Sharing out the kinetic energy in H₇⁶⁺ as a piece of the simple cubic lattice

Nuclei 1–7, each of charge 1, are fixed at (0,1,0), (1,0,0), (1,1,0), (1,1,1), (1,1,2), (1,2,2) and (2,1,2), in units of 1.2. An electron in ℝ³, at distances r₁, …, r₇ from them, has H = −½Δ − 1/r₁ − … − 1/r₇ in atomic units. How well do fragments of fewer than 7 nuclei bound its ground energy E from below?

Bounds are rounded outwards (lower ones down, upper ones up). Gaps, and the percentages of them closed, come from the printed bounds.

The point group C₂h makes the sites within {1,2,6,7} and {3,5} equivalent. The distances are
site | to 1 | to 2 | to 3 | to 4 | to 5 | to 6 | to 7
1 | 0 | 1.70 | 1.2 | 1.70 | 2.68 | 2.94 | 3.39
3 | 1.2 | 1.2 | 0 | 1.2 | 2.4 | 2.68 | 2.68
4 | 1.70 | 1.70 | 1.2 | 0 | 1.2 | 1.70 | 1.70

If H is an average of Hamiltonians with charges on fewer sites, E is at least the average of their ground energies, since H's ground state is a trial state for each of these fragments. If each fragment's weight is shared among its images under C₂h, it's enough to match the total charges 4 on {1,2,6,7}, 2 on {3,5} and 1 on {4}. Single atoms do best with charge 7 each and the weights 4/7, 2/7 and 1/7, which gives E ≥ −24.5. For more sites, a search with linear programs picks weights, and charges in steps of 0.5. Beyond pairs it skips some sets of sites, favouring the most spread out. Pairs are certified in spheroidal coordinates, larger fragments by Birman–Schwinger.

With nearest-neighbour pairs:
−½Δ − 5/r₁ − 2/r₃ (sites 1.2 apart) ≥ −14.18, weight 4/5
−½Δ − 2/r₃ − 5/r₄ (sites 1.2 apart) ≥ −14.18, weight 1/5
The charges add up: (4/5)(5) = 4 on {1,2,6,7}; (4/5)(2) + (1/5)(2) = 2 on {3,5}; (1/5)(5) = 1 on {4}. So E ≥ −(4/5)(14.18) − (1/5)(14.18) ≥ −14.18.

With all pairs:
−½Δ − 3.5/r₁ − 3.5/r₄ (sites 1.70 apart) ≥ −8.35, weight 2/7
−½Δ − 3.5/r₁ − 3.5/r₇ (sites 3.39 apart) ≥ −7.16, weight 3/7
−½Δ − 3.5/r₃ − 3.5/r₅ (sites 2.4 apart) ≥ −7.61, weight 2/7
The charges add up: (2/7)(3.5) + (3/7)(7) = 4 on {1,2,6,7}; (2/7)(7) = 2 on {3,5}; (2/7)(3.5) = 1 on {4}. So E ≥ −(2/7)(8.35) − (3/7)(7.16) − (2/7)(7.61) ≥ −7.63.

With triples:
−½Δ − 2.5/r₁ − 2.5/r₂ − 2.5/r₅ (sites 1.70, 2.68, 2.68 apart) ≥ −5.82, weight 5/32
−½Δ − 2/r₁ − 2/r₃ − 2.5/r₅ (sites 1.2, 2.68, 2.4 apart) ≥ −5.09, weight 9/32
−½Δ − 2.5/r₁ − 2.5/r₃ − 3/r₅ ≥ −6.93, weight 1/16
−½Δ − 2.5/r₁ − 2/r₄ − 2.5/r₇ (sites 1.70, 3.39, 1.70 apart) ≥ −5.31, weight 1/2
The charges add up: (5/32)(5) + (9/32)(2) + (1/16)(2.5) + (1/2)(5) = 4 on {1,2,6,7}; (5/32)(2.5) + (9/32)(4.5) + (1/16)(5.5) = 2 on {3,5}; (1/2)(2) = 1 on {4}. So E ≥ −(5/32)(5.82) − (9/32)(5.09) − (1/16)(6.93) − (1/2)(5.31) ≥ −5.43.

With quadruples:
−½Δ − 2/r₁ − 2/r₂ − 1.5/r₄ − 2/r₅ (sites 1.70, 1.70, 2.68, 1.70, 2.68, 1.2 apart) ≥ −5.45, weight 4/7
−½Δ − 1.5/r₁ − 1.5/r₂ − 1.5/r₄ − 2/r₆ (sites 1.70, 1.70, 2.94, 1.70, 3.39, 1.70 apart) ≥ −4.27, weight 2/21
−½Δ − 2/r₁ − 2/r₂ − 2/r₆ − 2/r₇ (sites 1.70, 2.94, 3.39, 3.39, 2.94, 1.70 apart) ≥ −4.80, weight 1/21
−½Δ − 1.5/r₁ − 1.5/r₃ − 1.5/r₅ − 1.5/r₇ (sites 1.2, 2.68, 3.39, 2.4, 2.68, 1.2 apart) ≥ −3.84, weight 2/7
The charges add up: (4/7)(4) + (2/21)(5) + (1/21)(8) + (2/7)(3) = 4 on {1,2,6,7}; (4/7)(2) + (2/7)(3) = 2 on {3,5}; (4/7)(1.5) + (2/21)(1.5) = 1 on {4}. So E ≥ −(4/7)(5.45) − (2/21)(4.27) − (1/21)(4.80) − (2/7)(3.84) ≥ −4.85.

All 7 nuclei together, with 12 Sturmian shells each, give −4.4549 ≤ E ≤ −4.4495 in 2.4 s. Gaps are measured from −4.4495.
fragments | site sets tried | lower | gap/(−E) | previous gap closed | added time
atoms | 3 | −24.5 | 451% | – | –
nearest-neighbour pairs | 2 | −14.18 | 219% | 51% | 0.2 s
all pairs | 8 | −7.63 | 71% | 67% | 0.2 s
triples | 9 | −5.43 | 22% | 69% | 10 s
quadruples | 8 | −4.85 | 9.0% | 59% | 20 s

By weight, the chosen pairs are 2.62 apart, against 2.06 over all 21 pairs. Searching again without one pair and its equivalents takes −7.63 to −7.91 for {1,4}, −7.69 for {1,7} and −7.67 for {3,5}. The pair bound lets each fragment choose its own state, with these uncertified moments:
state | ⟨−½Δ⟩ | ⟨1/r⟩ at 1,2,6,7 | ⟨1/r⟩ at 3,5 | ⟨1/r⟩ at 4
{1,4}, charges 3.5, 3.5 | 5.61 | 1.99 | – | 1.99
{1,7}, charges 3.5, 3.5 | 6.11 | 1.90 | – | –
{3,5}, charges 3.5, 3.5 | 6.00 | – | 1.94 | –
all 7 | 1.0 | 0.625 | 0.873 | 1.24
On average they pay 5.94 of kinetic energy for 13.6 of attraction, where the real state pays 1.0 for 5.4.

The nuclei repel by at least 11.71, so the −7.63 from all pairs, unlike the atoms' bound, puts this geometry above −0.5, the energy of hydrogen and 6 distant bare nuclei.